How much charge puts NLi⁹⁺'s 1sσ level at −625/18?

An electron in ℝ³ has H = −½Δ − λ(7/r_A + 3/r_B) in atomic units, with A and B fixed 0.6 apart. 1sσ is the lowest level with axial angular momentum 0. We enclose the coupling λ at which its energy is −625/18.

Bounds are rounded outwards (lower ones down, upper ones up), and the denominator ⟨P·WP⟩ is rounded down. Gaps come from the printed bounds.

Put ξ = (r_A+r_B)/0.6, η = (r_B−r_A)/0.6 and ψ = e^(−2.5ξ)P(ξ,η). Times 2r_Ar_B, the equation becomes LP = λWP, with W = 6ξ + 2.4η ≥ 3.6 and
LP = −(ξ²−1)(P_ξξ − 5P_ξ) − 2ξ(P_ξ − 2.5P) − (1−η²)(P_ηη − 6.25P) + 2ηP_η.
L is symmetric for the weight e^(−5ξ), under which ξ and η are independent, with ⟨ξ⟩ = 6/5, ⟨ξ²⟩ = 37/25, ⟨ξ³⟩ = 236/125, ⟨ξ⁴⟩ = 1569/625, ⟨η²⟩ = 1/3, ⟨η⁴⟩ = 1/5, ⟨η⁶⟩ = 1/7, ⟨η⁸⟩ = 1/9, ⟨η¹⁰⟩ = 1/11 and ⟨η¹²⟩ = 1/13.

λ is the lowest eigenvalue of this problem, and Temple's bound needs a floor ρ under the second. The values of 1/λ are the eigenvalues of the attraction relative to −½Δ + 625/18. For one charge Z they are (3/25)Z times 1 (once), 1/2, 1/3, …, from hydrogen's levels at m = 0. By Weyl's inequality, the sum's second is at most A's second plus B's first. So 1/λ₂ ≤ (21/25)(1/2) + (9/25)(1), and ρ = 50/39 will do. Adding the two top ones already gives λ ≥ 5/6.

L acts as
L(1) = 6.25 + 5ξ − 6.25η²,
L(η) = 8.25η + 5ξη − 6.25η³,
L(η²) = −2 + 12.25η² + 5ξη² − 6.25η⁴,
L(η³) = −6η + 18.25η³ + 5ξη³ − 6.25η⁵,
L(ξη⁴) = −12ξη² − 5η⁴ + 24.25ξη⁴ + 10ξ²η⁴ − 6.25ξη⁶,
so P = 1 + 2η + 2η² + 2η³ + ξη⁴ has LP = 2.25 + 5ξ + 4.5η + 10ξη + 18.25η² − 2ξη² + 24η³ + 10ξη³ − 17.5η⁴ + 24.25ξη⁴ − 12.5η⁵ + 10ξ²η⁴ − 6.25ξη⁶ and WP = 6ξ + 2.4η + 12ξη + 4.8η² + 12ξη² + 4.8η³ + 12ξη³ + 4.8η⁴ + 6ξ²η⁴ + 2.4ξη⁵.
Then ⟨P·LP⟩/⟨P·WP⟩ ≈ 79.0316/72.3078, the mean, is between 1.0929 and 1.093, so λ ≤ 1.093. The residual f = LP − 1.09WP is
2.25 − 1.54ξ + 1.884η − 3.08ξη + 13.018η² − 15.08ξη² + 18.768η³ − 3.08ξη³ − 22.732η⁴ + 24.25ξη⁴ − 12.5η⁵ + 3.46ξ²η⁴ − 2.616ξη⁵ − 6.25ξη⁶.
Averaged over η, f² is about 31.879 − 48.885ξ + 19.928ξ² − 2.3253ξ³ + 1.3302ξ⁴, and its exact coefficients give ⟨f²⟩ ≤ 1.67. The variance is at most ⟨f²/W⟩/⟨P·WP⟩, and W ≥ 3.6 puts that under 1.67/(3.6×72.3078) ≤ 0.00642. Temple's bound, mean − variance/(ρ − mean), is λ ≥ 1.0929 − 0.00642/(50/39 − 1.093) ≥ 1.058.

Goerisch's device recovers what W ≥ 3.6 wastes: for any polynomial w, ⟨f²/W⟩ ≤ 2⟨fw⟩ − ⟨Ww²⟩ + ⟨(f−Ww)²⟩/3.6. From 0.464 at w = 0, the best w of degrees (0,1) in ξ and η gives 0.462 (λ ≥ 1.0591), (1,2) gives 0.348 (λ ≥ 1.0674), (1,4) gives 0.302 (λ ≥ 1.0708), (2,6) gives 0.241 (λ ≥ 1.0752) and (4,8) gives 0.240 (λ ≥ 1.0753).

At w = 0, dropping any term but the 1 from 1 + 2η + 2η² + 2η³ + ξη⁴ leaves [0.33, 1.17] without 2η, [0.33, 1.15] without 2η², [0.60, 1.13] without 2η³ and [0.91, 1.11] without ξη⁴.

Lehmann's method maximizes Temple's bound over all P of given degrees in ξ and η, still with ρ = 50/39. The small w has the same degrees as P, and the large w, which the gap refers to, one more in ξ and two more in η. Each row raises whichever degree turns out to help more.
degrees | λ ≥ (small w) | λ ≥ (large w) | λ ≤ | gap/λ | time
(0,0) | none | none | 1.413 | – | 1 ms
(0,1) | none | none | 1.203 | – | 2 ms
(0,2) | 0.770 | 0.924 | 1.114 | 17% | 3 ms
(0,3) | 1.020 | 1.055 | 1.096 | 3.8% | 4 ms
(0,4) | 1.0703 | 1.0829 | 1.0928 | 0.91% | 5 ms
(1,4) | 1.0848 | 1.0878 | 1.0918 | 0.37% | 20 ms
(1,5) | 1.09087 | 1.09122 | 1.09159 | 0.034% | 20 ms
(1,6) | 1.091350 | 1.091490 | 1.091581 | 0.0083% | 30 ms
(2,6) | 1.091542 | 1.091557 | 1.091575 | 0.0016% | 60 ms

By scaling, charges 7 and 3 at the distance 0.6λ have the energy (−625/18)/λ². By the virial theorem, distance times energy falls as they part, so NLi⁹⁺ at 0.6 has 1sσ above (−625/18)/1.091557 ≥ −31.81.